The transverse-field Ising model on a 6-site fragment of the kagome lattice, at Γ = 2

With Pauli matrices on 6 sites, H = C − Γ Σ Xᵢ and C = Σ J ZᵢZⱼ over 6 bonds:
J = 1 on 1–2, 2–3, 3–4, 4–5, 4–6, 5–6
Bound the lowest energy E₀.

Bounds are rounded outwards (lower ones down, upper ones up), and the values g(b) are rounded down before they are summed. Errors come from the printed bounds.

C is least, −4, in 6 configurations, such as {2,4} down, which frustrates 5–6. So −4 − 6×2 = −16 ≤ E₀ ≤ −12, the energy with every X = 1. Give each site half of its bonds' energy, of size at most ½Σ|J|. Xᵢ anticommutes with that, so E₀ ≥ −√(2² + 0.5²) − 4×√(2² + 1²) − √(2² + 1.5²) ≥ −13.506.

No off-diagonal element is positive, so E₀ ≥ min Hψ/ψ over configurations, for any ψ > 0 (Barta). Take ψ = r^(C/2) with r = 0.796. If flipping site i raises C by 2bᵢ, then Hψ/ψ = Σ g(bᵢ) with g(b) = −b/2 − 2×0.796ᵇ, which is at least −2.509 at b = 3, −2.268 at 2, −2.092 at 1, −2 at 0, −2.013 at −1, −2.157 at −2, −2.466 at −3. The worst configuration at each value of C:
C | configurations | down spins of the worst | Hψ/ψ
−4 | 6 | {2,4} | g(3) + 2g(2) + g(1) + 2g(0) ≥ −13.137
−2 | 18 | {1,2,4} | g(3) + g(2) + 3g(0) + g(−1) ≥ −12.79
0 | 20 | {1,3} | 2g(2) + g(1) + g(−1) + 2g(−2) ≥ −12.955
2 | 12 | {2} | g(2) + g(1) + g(0) + 2g(−2) + g(−3) ≥ −13.14
4 | 6 | {1} | g(1) + g(0) + 3g(−2) + g(−3) ≥ −13.029
6 | 2 | {} | g(−1) + 4g(−2) + g(−3) ≥ −13.107
So Barta's bound is E₀ ≥ −13.14.

The eigenvector certifies −12.67291 ≤ E₀ ≤ −12.67290. It has mean X ≈ 0.95, and weight ≈ 0.23 on the 6 minima of C. Optimized Barta and Rayleigh bounds, with sizes counted after symmetry, and errors from that upper end relative to the 0.6729 that it gains below −12:
  log ψ ∝ C (1 parameter): −13.136 (69%) and −12.6640 (1.3%)
  a weight per bond (5 parameters): −12.960 (43%) and −12.6668 (0.91%)
  + ZᵢZⱼ at distance 2 (8 parameters): −12.731 (8.6%) and −12.67264 (0.039%)
  + all ZᵢZⱼ (11 parameters): −12.693 (3.0%) and −12.67287 (<0.01%)
  + any function of each bᵢ (12 parameters): −12.6821 (1.4%) and −12.67289 (<0.01%)
Minimizing ⟨H⟩ subject only to ⟨O†O⟩ ≥ 0 needs no enumeration. It gives −12.694 (3.1%; 38 moments) with O spanned by 1 and single Paulis, −12.694 (3.1%; 61 moments) with bond ZZ too and −12.67291 (<0.01%; 229 moments) with all bond strings.

The two simple lower bounds at other fields, each retuned, with wC shared out among the sites and the rest bounded by C's minimum:
Γ | w | anticommutation ≥ | r | Barta ≥ | E₀ ≤
0.25 | 0.2 | −5.15 | 0.42 | −4.72 | −4.45
1 | 0.85 | −8.56 | 0.671 | −7.88 | −7.24
3 | 1 | −19.05 | 0.854 | −18.81 | −18.46
10 | 1 | −60.33 | 0.9518 | −60.26 | −60.14